Temple and Schur bounds for Ni₃Gd as a triangle with a dangling site

Sites 1, 2, 3 are Ni²⁺ (s = 1); site 4 is Gd³⁺ (s = 7/2). H = Σ J Sᵢ·Sⱼ over 4 bonds (model values, cm⁻¹):
J = 10 on 1–3, 2–3
J = −8 on 1–2
J = −2 on 3–4
Bound E(S), the lowest energy of total spin S, and find the ground state's spin.

Bounds are rounded outwards (lower ones down, upper ones up), and the terms of Schur's sum are rounded up. Errors and differences come from the printed numbers.

With S(…) summing spins, H is H₀ = −8 S₁·S₂ + 10 S(1,2)·S₃ plus V = −2 S₃·S₄. If S(1,2) and S(1,2,3) have spins a and b, H₀ has Kambe's levels ε = −9 a(a+1) + 5 b(b+1) + 6. Also −2 S₃·S₄ ≥ −2×1×(7/2) = −7.

By Weyl, a sector's nth level is at least its nth ε − 7; ρ is this bound for n = 2. Its first Kambe state has ⟨H⟩ = η ≥ E, where each bond of V adds J × projection factors × the dot product of the groups it joins. V's squared elements w to other states follow from 6j symbols, and only nonzero ones are listed. Temple gives E ≥ η − Σw/(ρ − η) if η < ρ. The Schur complement gives E ≥ L if L < ρ and Σ w/(ε − 7 − L) ≤ η − L.

S = 5/2, 6 multiplets: (a, b) = (2, 1) at ε = −38, (2, 2) at −18, (1, 1) at −2, (2, 3) at 12, …
  η = −38 − 2×(−1/2)×(−9/2) = −42.5, and ρ = −25.
  To (2, 2) at −18: w = 2²×81/16 = 20.25
  Temple: E ≥ −42.5 − 20.25/17.5 ≥ −43.658.
  Schur: L = −43.59 works, as 20.25/18.59 ≤ 1.0893 ≤ 1.09.

S = 7/2, 7 multiplets: (a, b) = (2, 1) at ε = −38, (2, 2) at −18, (1, 0) at −12, (1, 1) at −2, …
  η = −38 − 2×(−1/2)×(−1) = −39, and ρ = −25.
  To (2, 2) at −18: w = 2²×9 = 36
  Temple: E ≥ −39 − 36/14 ≥ −41.572.
  Schur: L = −41.22 works, as 36/16.22 ≤ 2.2195 ≤ 2.22.

S = 9/2, 6 multiplets: (a, b) = (2, 1) at ε = −38, (2, 2) at −18, (1, 1) at −2, (2, 3) at 12, …
  η = −38 − 2×(−1/2)×(7/2) = −34.5, and ρ = −25.
  To (2, 2) at −18: w = 2²×693/80 = 34.65
  Temple: E ≥ −34.5 − 34.65/9.5 ≥ −38.148.
  Schur: L = −37.314 works, as 34.65/12.314 ≤ 2.8139 ≤ 2.814.

Diagonalization certifies −43.24502 ≤ E(5/2) ≤ −43.24501. Errors from that upper end, relative to η − E ≈ −42.5 + 43.24501 = 0.74501, with Schur and Ritz keeping the lowest Kambe states exactly:
  Weyl: ≥ −45 (236%)
  Temple: ≥ −43.658 (55%)
  1 state: ≥ −43.59 (46%), ≤ −42.5 (100%)
  2 to 3 states: ≥ −43.2468 (0.24%), ≤ −43.2389 (0.82%)
  5 states: ≥ −43.24502 (<0.01%), ≤ −43.24501 (<0.01%)
Second-order perturbation theory, −42.5 − 20.25/20 ≈ −43.513, is too low by 36% of η − E.

For other spins Weyl gives E(11/2) ≥ −25 from (2, 2), E(3/2) ≥ −25 from (2, 2), E(1/2) ≥ 5 from (2, 3), and no less for the rest. So S = 5/2 is lowest, by between −41.22 + 43.24501 = 2.02501 and −39 + 43.24502 = 4.24502 cm⁻¹.